Two atoms in a one-dimensional trap with a point barrier

Atoms A and B of masses 1 and 1 move on a continuous line, each in a harmonic trap with ħ = ω = 1, at whose centre sits a fixed point barrier C. Pairs repel by gδ(x − x′), with g(AB) = 2, g(AC) = 3 and g(BC) = 1. E is the third level of odd parity.

Bounds are rounded outwards (lower ones down, upper ones up). Gaps come from the printed numbers.

In mass-scaled coordinates this is a plane oscillator, where a pair of reduced mass μ makes a δ line of strength γ = g√μ: 2√(1/2) = 1.4142 for AB, 3√1 = 3.0000 for AC and 1√1 = 1.0000 for BC. Each ordering fills a wedge of angle φ, with cos²φ = (1/2) × 1/1² = 1/2 (45.00°) for BAC, cos²φ = (1/2) × 1/1² = 1/2 (45.00°) for ABC and φ = 90° for ACB. Free levels are 2, 2, 4, 4, 4, 4, 6, 6, …, and hard cores on all three pairs give 1 + 180°/45.00° in ABC, so 4 ≤ E ≤ 5.

Weinstein weakens each line by letting it act on only n Hermite modes. With G their free resolvent, each negative eigenvalue of 1/γ + G(ε) is a level lifted above ε. One mode for each line lifts this level by less than 0.01.

Rayleigh–Ritz with polynomials in each wedge's polar coordinates gives upper bounds. Gaps are relative to the shift from 4, about 0.372.
n | trial functions | lower | upper | gap | time
1 | hard cores | 4.00 | 5.00 | 269% | 0.12 s
2 | 18 | 4.37 | 4.64 | 73% | 0.13 s
4 | 60 | 4.37205 | 4.37247 | 0.11% | 0.16 s
8 | 126 | 4.3720832 | 4.3720889 | 0.0015% | 0.26 s
16 | 270 | 4.37208710 | 4.37208800 | 0.00024% | 0.57 s
So 4.37208710 ≤ E ≤ 4.37208800. Eight modes give 4.254 without AB (whose trial ⟨V⟩ is 0.057), 4.101 without AC (whose trial ⟨V⟩ is 0.076) and 4.137 without BC (whose trial ⟨V⟩ is 0.141).

The same methods enclose the other low levels of this symmetry.
level | free | bounds (lower at n = 8) | all cores hard
lowest | 2 | [2.503923, 2.503930] | 1 + 180°/90.00° ≈ 3.000 in ACB
second | 2 | [3.249694, 3.249757] | 1 + 180°/45.00° ≈ 5.000 in BAC
fourth | 4 | [4.480125, 4.480139] | 3 + 180°/90.00° ≈ 5.000 in ACB
fifth | 4 | [4.665918, 4.665920] | 1 + 360°/90.00° ≈ 5.000 in ACB
sixth | 4 | [5.14457, 5.14482] | 3 + 180°/45.00° ≈ 7.000 in BAC

Scaling all couplings:
g(AB), g(AC), g(BC) | lower at n = 16 | upper
0.2, 0.3, 0.1 | 4.0453504 | 4.0453505
1, 1.5, 0.5 | 4.2103984 | 4.2103987
4, 6, 2 | 4.5744192 | 4.5744219
20, 30, 10 | 4.8934048 | 4.8934081